Kerr modes with frequency doubling on an open chain of four sites

The a are boson annihilation operators, with no limit on the numbers n = a†a. Enclose the lowest eigenvalue E₀ of
  (a) H = 6a₁†a₁ + a₂†a₂ + 2a₃†a₃ + 2a₄†a₄ + a₁†²a₁² + 2a₂†²a₂² + a₃†²a₃² + a₄†²a₄² − (8a₁ + 6a₂ + 8a₄ + 2a₂†²a₁ + 3a₃†²a₂ + 2a₄†²a₃ + h.c.)
  (b) H = a₁†a₁ + a₂†a₂ + a₃†a₃ + a₄†a₄ + 2a₁†²a₁² + 2a₂†²a₂² + 2a₃†²a₃² + 2a₄†²a₄² − (4a₁ + 8a₂ + 8a₃ + 4a₄ + 3a₂†²a₁ + 3a₃†²a₂ + 3a₄†²a₃ + h.c.)
  (c) H = −8a₁†a₁ − 2a₂†a₂ − 2a₃†a₃ − 8a₄†a₄ + a₁†²a₁² + 2a₂†²a₂² + 2a₃†²a₃² + a₄†²a₄² − (6a₁ + 12a₂ + 12a₃ + 6a₄ + 2a₂†²a₁ + 3a₃†²a₂ + 2a₄†²a₃ + h.c.)
  (d) H = −4a₁†a₁ + 2a₂†a₂ + 2a₃†a₃ − 4a₄†a₄ + a₁†²a₁² + a₂†²a₂² + a₃†²a₃² + a₄†²a₄² − (12a₁ + 3a₂ + 3a₃ + 12a₄ + 3a₂†²a₁ + 2a₃†²a₂ + 3a₄†²a₃ + h.c.)

Bounds are rounded outwards (lower ones down, upper ones up). Percentages come from the rounded numbers as printed.

(a) With |A|² = A†A, put each term that changes the n's into a square:
  (2/3)|3a₁ − a₂²|² = 6a₁†a₁ + (2/3)a₂†²a₂² − (2a₂†²a₁ + h.c.)
  (3/4)|4a₂ − a₃²|² = 12a₂†a₂ + (3/4)a₃†²a₃² − (3a₃†²a₂ + h.c.)
  (2/3)|3a₃ − a₄²|² = 6a₃†a₃ + (2/3)a₄†²a₄² − (2a₄†²a₃ + h.c.)
  (8/15)|−5 + 3a₁|² = 40/3 + (24/5)a₁†a₁ − (8a₁ + h.c.)
  (3/5)|−5 + 2a₂|² = 15 + (12/5)a₂†a₂ − (6a₂ + h.c.)
  4|−2 + a₄|² = 16 + 4a₄†a₄ − (8a₄ + h.c.)
Since a†²a² = n(n − 1), what is left is −133/3 and a function of each whole number n:
  n₁(n₁ − 1) − (24/5)n₁ ≥ −42/5, at n₁ = 3
  (4/3)n₂(n₂ − 1) − (67/5)n₂ ≥ −202/5, at n₂ = 6
  (1/4)n₃(n₃ − 1) − 4n₃ ≥ −18, at n₃ = 8
  (1/3)n₄(n₄ − 1) − 2n₄ ≥ −4, at n₄ = 3
The squares are nonnegative, so adding all this gives E₀ ≥ −1727/15 ≥ −115.1334.

For an upper bound, take coherent states with α = (1.6, 2.2, 2.8, 2.4), which replace each a and a† by its α. Then ⟨H⟩ = 6·2.56 + 4.84 + 2·7.84 + 2·5.76 + 6.5536 + 2·23.4256 + 61.4656 + 33.1776 − 16·1.6 − 12·2.2 − 16·2.4 − 4·7.744 − 6·17.248 − 4·16.128 = −93.928.

Hence −115.1334 ≤ E₀ ≤ −93.928, a gap of 23% of the trial energy's depth below the vacuum (at 0).

(b) Take
  |3a₁ − a₂²|² = 9a₁†a₁ + a₂†²a₂² − (3a₂†²a₁ + h.c.)
  (3/2)|2a₂ − a₃²|² = 6a₂†a₂ + (3/2)a₃†²a₃² − (3a₃†²a₂ + h.c.)
  (3/2)|2a₃ − a₄²|² = 6a₃†a₃ + (3/2)a₄†²a₄² − (3a₄†²a₃ + h.c.)
  2|−2 + a₁|² = 8 + 2a₁†a₁ − (4a₁ + h.c.)
  4|−2 + a₂|² = 16 + 4a₂†a₂ − (8a₂ + h.c.)
  (8/3)|−3 + a₃|² = 24 + (8/3)a₃†a₃ − (8a₃ + h.c.)
  (2/3)|−3 + 2a₄|² = 6 + (8/3)a₄†a₄ − (4a₄ + h.c.)
What is left is −54 and
  2n₁(n₁ − 1) − 10n₁ ≥ −18, at n₁ = 3
  n₂(n₂ − 1) − 9n₂ ≥ −25, at n₂ = 5
  (1/2)n₃(n₃ − 1) − (23/3)n₃ ≥ −100/3, at n₃ = 8
  (1/2)n₄(n₄ − 1) − (5/3)n₄ ≥ −7/3, at n₄ = 2
So E₀ ≥ −398/3 ≥ −132.6667.

For an upper bound, take coherent states with α = (1.6, 2.2, 2.2, 2). Then ⟨H⟩ = 2.56 + 4.84 + 4.84 + 4 + 2·6.5536 + 2·23.4256 + 2·23.4256 + 2·16 − 8·1.6 − 16·2.2 − 16·2.2 − 8·2 − 6·7.744 − 6·10.648 − 6·8.8 = −107.3024.

Hence −132.6667 ≤ E₀ ≤ −107.3024, a gap of 24% of the trial energy's depth below the vacuum (at 0).

(c) Take
  |2a₁ − a₂²|² = 4a₁†a₁ + a₂†²a₂² − (2a₂†²a₁ + h.c.)
  |3a₂ − a₃²|² = 9a₂†a₂ + a₃†²a₃² − (3a₃†²a₂ + h.c.)
  (1/2)|4a₃ − a₄²|² = 8a₃†a₃ + (1/2)a₄†²a₄² − (2a₄†²a₃ + h.c.)
  2|−3 + a₁|² = 18 + 2a₁†a₁ − (6a₁ + h.c.)
  4|−3 + a₂|² = 36 + 4a₂†a₂ − (12a₂ + h.c.)
  4|−3 + a₃|² = 36 + 4a₃†a₃ − (12a₃ + h.c.)
  2|−3 + a₄|² = 18 + 2a₄†a₄ − (6a₄ + h.c.)
What is left is −108 and
  n₁(n₁ − 1) − 14n₁ ≥ −56, at n₁ = 7
  n₂(n₂ − 1) − 15n₂ ≥ −64, at n₂ = 8
  n₃(n₃ − 1) − 14n₃ ≥ −56, at n₃ = 7
  (1/2)n₄(n₄ − 1) − 10n₄ ≥ −55, at n₄ = 10
So E₀ ≥ −339.

For an upper bound, take coherent states with α = (2.8, 2.6, 2.8, 3.2). Then ⟨H⟩ = −8·7.84 − 2·6.76 − 2·7.84 − 8·10.24 + 61.4656 + 2·45.6976 + 2·61.4656 + 104.8576 − 12·2.8 − 24·2.6 − 24·2.8 − 12·3.2 − 4·18.928 − 6·20.384 − 4·28.672 = −307.4944.

Hence −339 ≤ E₀ ≤ −307.4944, a gap of 10% of the trial energy's depth below the vacuum (at 0).

(d) Take
  (3/4)|4a₁ − a₂²|² = 12a₁†a₁ + (3/4)a₂†²a₂² − (3a₂†²a₁ + h.c.)
  (1/2)|4a₂ − a₃²|² = 8a₂†a₂ + (1/2)a₃†²a₃² − (2a₃†²a₂ + h.c.)
  (3/4)|4a₃ − a₄²|² = 12a₃†a₃ + (3/4)a₄†²a₄² − (3a₄†²a₃ + h.c.)
  4|−3 + a₁|² = 36 + 4a₁†a₁ − (12a₁ + h.c.)
  (3/4)|−4 + a₂|² = 12 + (3/4)a₂†a₂ − (3a₂ + h.c.)
  |−3 + a₃|² = 9 + a₃†a₃ − (3a₃ + h.c.)
  3|−4 + a₄|² = 48 + 3a₄†a₄ − (12a₄ + h.c.)
What is left is −105 and
  n₁(n₁ − 1) − 20n₁ ≥ −110, at n₁ = 10
  (1/4)n₂(n₂ − 1) − (27/4)n₂ ≥ −49, at n₂ = 14
  (1/2)n₃(n₃ − 1) − 11n₃ ≥ −66, at n₃ = 11
  (1/4)n₄(n₄ − 1) − 7n₄ ≥ −105/2, at n₄ = 14
So E₀ ≥ −765/2 = −382.5.

For an upper bound, take coherent states with α = (3, 3.5, 3.5, 3.5). Then ⟨H⟩ = −4·9 + 2·12.25 + 2·12.25 − 4·12.25 + 81 + 150.0625 + 150.0625 + 150.0625 − 24·3 − 6·3.5 − 6·3.5 − 24·3.5 − 6·36.75 − 4·42.875 − 6·42.875 = −352.0625.

Hence −382.5 ≤ E₀ ≤ −352.0625, a gap of 8.6% of the trial energy's depth below the vacuum (at 0).